Forces and potentials from energy bounds for ¹A₁g, ³Eu and ¹Eu in two electrons on four charges 3/4 (square, R = 2.5 bohr)

Two electrons move in the continuum around fixed point charges: X(1), X(2), X(3) and X(4) go round a square of side R, where R = 2.5. In atomic units Ĥ = h₁ + h₂ + 1/r₁₂, with h = −∇²/2 − (3/4)/r_X(1) − (3/4)/r_X(2) − (3/4)/r_X(3) − (3/4)/r_X(4). Energies omit the Coulomb energy among the centres, 4·(9/16)/2.5 + 2·(9/16)/3.536 ≈ 1.218. The point group is D4h, with X(1) at (1.77, 0, 0), X(2) at (0, 1.77, 0), X(3) at (−1.77, 0, 0) and X(4) at (0, −1.77, 0). In each of the sectors ¹A₁g (totally symmetric), ³Eu (transforming like x) and ¹Eu, the levels are E₀ ≤ E₁ ≤ …, with each multiplet counted once. What does an enclosure of E₀ prove about the exact state?

Bounds are rounded outwards (lower ones and ρ down, upper ones up), and the factor 2λ + 2c − s is rounded up. Relative widths come from the printed numbers.

Certified lower bounds on the levels of h include −1.2632 (1a₁g), −0.9353 (1eu), −0.6321 (1b₁g), −0.5569 (2a₁g) and −0.4258 (2eu). Their sums bound the levels of Ĥ, as the repulsion is positive. Bazley's projection, 1/r₁₂ ≥ (Q r₁₂ Q)⁻¹ with Q spanned by the pairs of 39 orbitals, restores part of it:

sector | some low configurations without repulsion | Bazley's E₀ ≥ | Bazley's E₁ ≥
¹A₁g | (1a₁g)² −2.5264, (1eu)² −1.8706, 1a₁g 2a₁g −1.8201 | −2.0965 | −1.5571
³Eu | 1a₁g 1eu −2.1985, 1a₁g 2eu −1.6890, 1eu 1b₁g −1.5674 | −1.8854 | −1.4946
¹Eu | 1a₁g 1eu −2.1985, 1a₁g 2eu −1.6890, 1eu 1b₁g −1.5674 | −1.7521 | −1.4849

A normalized ψ of K correlated Gaussians has λ = ⟨Ĥ⟩ and r = (Ĥ − λ)ψ. Even with half its kinetic energy, h is certified to stay above −1.56. So with T the electrons' kinetic energy and any s > 0, Ĥ + c ≥ (T + s)/2 for c = 3.12 + s/2. Given ρ ≤ E₁ and μ ≥ ⟨r|(Ĥ + c)⁻¹|r⟩, the weighted Temple inequality bounds λ − E₀ by ε = μ(ρ + c)/(ρ − λ). Where Bazley's bound on E₀ is closer, ε is the distance to that. The part χ of ψ orthogonal to the exact state lies above ρ and has ⟨χ|Ĥ − E₀|χ⟩ ≤ ε, so ‖χ‖² ≤ b = ε/(ρ − λ) and ⟨χ|T|χ⟩ ≤ τ = 2ε + (2λ + 2c − s)b. By hydrogen's inequality ⟨χ|1/r|χ⟩ ≤ ‖χ‖‖∇χ‖, its 1/r₁₂ is at most √(bτ), and its Σ1/r over both electrons twice that. For an operator A ≥ 0, √⟨A⟩ obeys the triangle inequality, so the exact mean lies between the two values (√⟨ψ|A|ψ⟩ ± √⟨χ|A|χ⟩)², once the larger is divided by 1 − b. Each step is rounded outwards, with μ covering the rounding of λ, and each ± has one more unit in its last digit for the rounding of the root before it. Each Σ1/r is averaged over equivalent centres.

¹A₁g has ρ = −1.558, s = 0.5 and c = 3.37. Some smaller bases give:

K | λ | μ | ε | b | τ | √(T in ψ) ± √τ | exact T
16 | −2.08743 | 0.000576 | 0.00198 | 0.00374 | 0.0118 | 0.815 ± 0.110 | [0.49, 0.86]
32 | −2.087631 | 5.45×10⁻⁵ | 0.000187 | 0.000354 | 0.00111 | 0.8155 ± 0.0335 | [0.61, 0.73]
64 | −2.0876494 | 5.07×10⁻⁶ | 0.0000174 | 3.29×10⁻⁵ | 0.000103 | 0.8155 ± 0.0103 | [0.648, 0.682]

At K = 128 (82 s), λ = −2.08765089 and μ = 5.20×10⁻⁷. Rounding up, ε = 0.00000178, b = 0.00000178/0.52965089 = 3.37×10⁻⁶, τ = 2·0.00000178 + 2.07·3.37×10⁻⁶ = 1.06×10⁻⁵ and √(bτ) = 5.98×10⁻⁶.

A | mean in ψ | its root ± √(bound in χ) | exact mean | relative width
T | 0.665030 | 0.81549 ± 0.00327 | [0.659, 0.671] | 1.8%
1/r₁₂ | 0.382952 | 0.61883 ± 0.00246 | [0.3799, 0.3861] | 1.6%
Σ1/r_X(1) | 1.045211 | 1.02236 ± 0.00347 | [1.038, 1.053] | 1.4%

³Eu has ρ = −1.495, s = 0.5 and c = 3.37. Some smaller bases give:

K | λ | μ | ε | b | τ | √(T in ψ) ± √τ | exact T
16 | −1.88205 | 0.00169 | 0.00335 | 0.00866 | 0.0282 | 0.926 ± 0.169 | [0.57, 1.21]
32 | −1.88264 | 0.000256 | 0.00124 | 0.00320 | 0.0105 | 0.926 ± 0.104 | [0.67, 1.07]
64 | −1.882735 | 2.91×10⁻⁵ | 0.000141 | 0.000364 | 0.00119 | 0.9259 ± 0.0346 | [0.79, 0.93]

At K = 128 (49 s), λ = −1.8827451 and μ = 3.02×10⁻⁶. Rounding up, ε = 0.0000147, b = 0.0000147/0.3877451 = 3.80×10⁻⁵, τ = 2·0.0000147 + 2.48·3.80×10⁻⁵ = 0.000124 and √(bτ) = 6.87×10⁻⁵.

A | mean in ψ | its root ± √(bound in χ) | exact mean | relative width
T | 0.85733 | 0.9259 ± 0.0113 | [0.836, 0.879] | 5.0%
1/r₁₂ | 0.298633 | 0.54647 ± 0.00830 | [0.289, 0.308] | 6.4%
Σ1/r_X(1) | 1.01290 | 1.0064 ± 0.0119 | [0.989, 1.037] | 4.7%

¹Eu has ρ = −1.485, s = 0.5 and c = 3.37. Some smaller bases give:

K | λ | μ | ε | b | τ | √(T in ψ) ± √τ | exact T
16 | −1.7389 | 0.00297 | 0.0132 | 0.0520 | 0.171 | 0.877 ± 0.415 | [0.2, 1.8]
32 | −1.74001 | 0.000508 | 0.00376 | 0.0148 | 0.0484 | 0.878 ± 0.221 | [0.43, 1.23]
64 | −1.740198 | 6.40×10⁻⁵ | 0.000473 | 0.00186 | 0.00608 | 0.8777 ± 0.0781 | [0.63, 0.92]

At K = 128 (46 s), λ = −1.7402185 and μ = 7.94×10⁻⁶. Rounding up, ε = 0.0000587, b = 0.0000587/0.2552185 = 0.000230, τ = 2·0.0000587 + 2.76·0.000230 = 0.000753 and √(bτ) = 0.000417.

A | mean in ψ | its root ± √(bound in χ) | exact mean | relative width
T | 0.77044 | 0.8777 ± 0.0276 | [0.722, 0.820] | 13%
1/r₁₂ | 0.38286 | 0.6188 ± 0.0206 | [0.357, 0.409] | 14%
Σ1/r_X(1) | 0.96450 | 0.9821 ± 0.0290 | [0.90, 1.03] | 13%

The total energy E is E₀ ∈ [λ − ε, λ] plus the centres' own [1.2181, 1.2182]. The virial theorem gives the force on a uniform stretch, −R dE/dR = E + ⟨T⟩:

state | E | E + ⟨T⟩ | dE/dR | the frame tends to
¹A₁g | [−0.8696, −0.8694] | [−0.2106, −0.1984] | [0.0793, 0.0843] | shrink
³Eu | [−0.6647, −0.6645] | [0.1713, 0.2145] | [−0.086, −0.068] | expand
¹Eu | [−0.5222, −0.5220] | [0.1998, 0.2980] | [−0.120, −0.079] | expand

The exact means are ordered (with overlapping ones in braces) as follows.
T: ¹A₁g < ¹Eu < ³Eu
1/r₁₂: ³Eu < {¹Eu, ¹A₁g}
Σ1/r_X(1): {¹Eu, ³Eu} < ¹A₁g